Density-matrix bounds for the vinylacetylene radical cation (H₂CCHCCH⁺) as the C1–C2 bond stretches, (7e, 7o)

The model geometry is planar Cs, with these bond lengths in Å: C1–C2 1.39; C2–C3 1.38; C3–C4 1.24; C1–H1 1.09; C1–H2 1.09; C2–H3 1.09; C4–H4 1.08. Angles: C2–C3–C4 180°, C3–C4–H4 180°, C3–C2–C1 122°, H3–C2–C1 120°, H1–C1–C2 120°, H2–C1–C2 121°. Dihedral: C3–C2–C1–H1 180°. From there C1–C2 is set to r = 1.2, 1.39, 1.7, 2, 2.4, 2.8 and 3.5 Å, the pieces moving rigidly. At each point H is the Coulomb Hamiltonian of 7 electrons in the 7 natural orbitals of a ²A″ CASSCF/6-31G solution, with 10 inner orbitals (10 a′) kept full. This finite model is defined by its integrals in double precision, and its lower bounds say nothing about the continuum.

Orbitals at 1.39 Å (Cs labels; main atomic weights):
1 (a′): σ(C1–C2, C1–H2); C1 2s 27%, C2 2p 27%, C1 2p 23%
2 (a′): σ(C1–C2, C1–H2); C1 2p 53%, H2 1s 27%
3 (a″): π(C–C); C2 2p 41%, C3 2p 30%
4 (a″): π(C1–C2, C3–C4); C4 2p 42%, C1 2p 29%
5 (a″): π*(C1–C2); C1 2p 51%, C2 2p 38%
6 (a′): σ*(C1–C2, C1–H2); C1 2s 33%, H2 1s 28%, C2 2p 14%
7 (a′): σ*(C1–C2, C1–H2); C1 2p 43%, H2 1s 29%

E(r) is H's lowest doublet eigenvalue, in millihartree (mEh) from −153.342 hartree. The correlation energy will mean its depth below Φ, the high-spin determinant of these orbitals with most weight in that state. How do the lower bounds hold up along this path, and what do they prove about its shape?

Energy bounds are rounded outwards (lower ones down, upper ones up). The gaps and percentages that follow come from the printed numbers.

⟨H⟩ is linear in the one- and two-electron density matrices (the moments), so its minimum under conditions that every state obeys is a lower bound, here certified in interval arithmetic. The minimizing moments are called the optimum. With annihilators a, occupations n = a†a and their total N, ⟨B†B⟩ ≥ 0 for any linear combination B of monomials aa (D), a†a† (Q) or a†a (G). For aaa (T1) or a†aa (T2), the three-electron terms cancel in ⟨B†B + BB†⟩ ≥ 0. With S_z = S = 1/2, the sum rules are ⟨X(N↑ − 4)⟩ = ⟨X(N↓ − 3)⟩ = ⟨XS₊⟩ = 0 for X = 1 or a†a.

Full CI gives the trial state Ψ (²A″), which is numerically exact, so the gaps below are the lower bounds' own slack.
r | natural occupations | weight of Φ | correlation energy | E ≤
1.2 Å | 1.99 1.98 1.96 1.00 0.04 0.02 0.01 | 0.96 | 62.9 | −25.474
1.39 Å | 1.98 1.98 1.94 0.99 0.06 0.02 0.02 | 0.94 | 75.2 | −75.230
1.7 Å | 1.98 1.96 1.94 0.99 0.07 0.04 0.02 | 0.92 | 83.7 | −35.119
2 Å | 1.98 1.93 1.92 0.99 0.08 0.08 0.02 | 0.90 | 89.6 | 25.646
2.4 Å | 1.98 1.92 1.81 1.00 0.19 0.09 0.02 | 0.84 | 104 | 87.275
2.8 Å | 1.98 1.90 1.60 1.00 0.40 0.10 0.02 | 0.71 | 138 | 122.818
3.5 Å | 1.98 1.89 1.21 1.00 0.79 0.11 0.02 | 0.46 | 223 | 142.795
At 3.5 Å, Φ is a poor reference. It may lie well above the Hartree–Fock determinant, which would make the relative gaps there look smaller.

Lower bounds, with each gap as a share of the correlation energy:
r | DQ | DQG | DQG+T1 | DQG+T1+T2
1.2 Å | −204.9 (285%) | −31.02 (8.8%) | −26.587 (1.8%) | −25.580 (0.17%)
1.39 Å | −326 (333%) | −82.32 (9.4%) | −76.832 (2.1%) | −75.428 (0.26%)
1.7 Å | −468 (517%) | −44.00 (11%) | −37.64 (3.0%) | −35.555 (0.52%)
2 Å | −590 (687%) | 15.20 (12%) | 22.36 (3.7%) | 25.055 (0.66%)
2.4 Å | −712 (769%) | 75.44 (11%) | 84.22 (2.9%) | 86.761 (0.49%)
2.8 Å | −817 (681%) | 109.21 (9.9%) | 120.13 (1.9%) | 122.409 (0.30%)
3.5 Å | −957 (493%) | 127.23 (7.0%) | 140.976 (0.82%) | 142.633 (0.073%)
mean seconds | 0.3 | 0.5 | 0.9 | 7.0

Next is the DQG optimum, uncertified. An eigenvalue is the least value of a condition's mean square over B with coefficients of norm 1 (– if above −10⁻⁵).
r | DQG gap | largest difference from Ψ's occupations | T1 eigenvalue | T2 eigenvalue | gap closed by T1
1.2 Å | 5.546 | 0.0057 | −0.0039 | −0.0058 | 80%
1.39 Å | 7.09 | 0.0084 | −0.0057 | −0.0084 | 77%
1.7 Å | 8.881 | 0.015 | −0.0080 | −0.013 | 72%
2 Å | 10.446 | 0.024 | −0.015 | −0.019 | 69%
2.4 Å | 11.835 | 0.040 | −0.024 | −0.032 | 74%
2.8 Å | 13.608 | 0.070 | −0.040 | −0.043 | 80%
3.5 Å | 15.565 | 0.17 | −0.062 | −0.050 | 88%

At 1.39 Å, Ψ has the leading weights |2221000⟩ 0.937, |2211100⟩ 0.021, |2201200⟩ 0.012 (digits are occupations of that point's natural orbitals, in order). The DQG optimum violates T1, for example on orbitals 1, 2 [σ(C1–C2, C1–H2)] and 6 [σ*(C1–C2, C1–H2)]. Take B₁ = a₂↓a₂↑a₁↓ and B₂ = a₆↓a₆↑a₁↓ (braces are anticommutators).
rounded mean of | Ψ | DQG
{B₁†, B₁} = n₁↓n₂↑n₂↓ + (1−n₁↓)(1−n₂↑)(1−n₂↓) = 1 − n₁↓ − n₂↑ − n₂↓ + n₁↓n₂↑ + n₁↓n₂↓ + n₂↑n₂↓ | 0.9760 | 0.9802
{B₂†, B₂} = n₁↓n₆↑n₆↓ + (1−n₁↓)(1−n₆↑)(1−n₆↓) | 0.0033 | −0.0003
{B₁†, B₂} = [n₁↓ + (1−n₁↓)]a†₂↑a†₂↓a₆↓a₆↑ = a†₂↑a†₂↓a₆↓a₆↑ | −0.0400 | −0.0457
The last column's −0.0003 for B₂ is already impossible, and the cross term makes it worse. For B = B₁ + 13B₂, ⟨B†B + BB†⟩ = 0.9802 − 169×0.0003 − 26×0.0457 = −0.2587, against 0.4937 in Ψ. Alone, this 2×2 block gives E ≥ −82.23, closing 1.3% of the gap.

That optimum also violates T2, for example on orbitals 2 [σ(C1–C2, C1–H2)], 3 [π(C–C)], 4 [π(C1–C2, C3–C4)], 5 [π*(C1–C2)] and 6 [σ*(C1–C2, C1–H2)]. Take B₁ = a†₂↑a₅↓a₄↓ and B₂ = a†₆↑a₅↓a₃↓.
rounded mean of | Ψ | DQG
{B₁†, B₁} = (1−n₂↑)n₄↓n₅↓ + n₂↑(1−n₄↓)(1−n₅↓) = n₂↑ − n₂↑n₄↓ − n₂↑n₅↓ + n₄↓n₅↓ | 0.9521 | 0.9512
{B₂†, B₂} = n₃↓n₅↓(1−n₆↑) + (1−n₃↓)(1−n₅↓)n₆↑ | 0.0013 | −0.0003
{B₁†, B₂} = [n₅↓ + (1−n₅↓)]a†₄↓a†₆↑a₃↓a₂↑ = a†₄↓a†₆↑a₃↓a₂↑ | −0.0131 | −0.0363
The last column's −0.0003 for B₂ is already impossible, and the cross term makes it worse. For B = B₁ + 16B₂, ⟨B†B + BB†⟩ = 0.9512 − 256×0.0003 − 32×0.0363 = −0.2872, against 0.8657 in Ψ. Alone, this 2×2 block gains next to nothing.

At 3.5 Å, where the DQG gap is largest in mEh, Ψ has the leading weights |2221000⟩ 0.461, |2201200⟩ 0.257, |2211100⟩ 0.203. The DQG optimum violates T2, for example on orbitals 3 [σ(C1–C2)], 4 [C1 2pπ] and 5 [σ*(C1–C2)]. Take B₁ = a†₅↓a₄↑a₃↑, B₂ = a†₃↓a₅↑a₄↑ and B₃ = a†₃↓a₄↑a₃↑.
rounded mean of | Ψ | DQG
{B₁†, B₁} = n₃↑n₄↑(1−n₅↓) + (1−n₃↑)(1−n₄↑)n₅↓ = n₅↓ + n₃↑n₄↑ − n₃↑n₅↓ − n₄↑n₅↓ | 0.498 | 0.488
{B₂†, B₂} = (1−n₃↓)n₄↑n₅↑ + n₃↓(1−n₄↑)(1−n₅↑) | 0.285 | 0.244
{B₃†, B₃} = n₃↑(1−n₃↓)n₄↑ + (1−n₃↑)n₃↓(1−n₄↑) | 0.049 | 0.041
{B₁†, B₂} = [n₄↑ + (1−n₄↑)]a†₃↑a†₃↓a₅↓a₅↑ = a†₃↑a†₃↓a₅↓a₅↑ | −0.366 | −0.331
{B₁†, B₃} = −[n₃↑n₄↑ − (1−n₃↑)(1−n₄↑)]a†₃↓a₅↓ = (1 − n₃↑ − n₄↑)a†₃↓a₅↓ | −0.132 | −0.127
{B₂†, B₃} = −[(1−n₃↓)n₄↑ − n₃↓(1−n₄↑)]a†₅↑a₃↑ = (n₃↓ − n₄↑)a†₅↑a₃↑ | 0.098 | 0.037
For B = B₁ + B₂ + B₃, the last column gives ⟨B†B + BB†⟩ = 0.488 + 0.244 + 0.041 − 2×0.331 − 2×0.127 + 2×0.037 = −0.069, against 0.032 in Ψ. Alone, this 3×3 block gives E ≥ 127.51, closing 1.8% of the gap.

That optimum also violates T1, for example on orbitals 2 [π(C2–C3, C3–C4)] and 4 [C1 2pπ]. For B = a₄↓a₄↑a₂↑, {B†, B} = n₂↑n₄↑n₄↓ + (1−n₂↑)(1−n₄↑)(1−n₄↓) = 1 − n₂↑ − n₄↑ − n₄↓ + n₂↑n₄↑ + n₂↑n₄↓ + n₄↑n₄↓ has the rounded mean 0.000 in Ψ, but −0.021 in that optimum. Alone, this inequality gives E ≥ 127.31, closing 0.5% of the gap.

One point's lower bound and another's upper bound enclose E(3.5 Å) − E(1.39 Å), which the trial energies put at 218.025.
conditions | at least | at most | width over that
DQG | 127.23 − (−75.230) = 202.46 | 142.795 − (−82.32) = 225.115 | 10%
DQG+T1 | 140.976 − (−75.230) = 216.206 | 142.795 − (−76.832) = 219.627 | 1.6%
DQG+T1+T2 | 142.633 − (−75.230) = 217.863 | 142.795 − (−75.428) = 218.223 | 0.17%
DQG proves that 1.39 Å is the lowest of these points in this orbital space, whereas DQ cannot rule out 1.2 Å, 1.7 Å, 2 Å, 2.4 Å, 2.8 Å or 3.5 Å.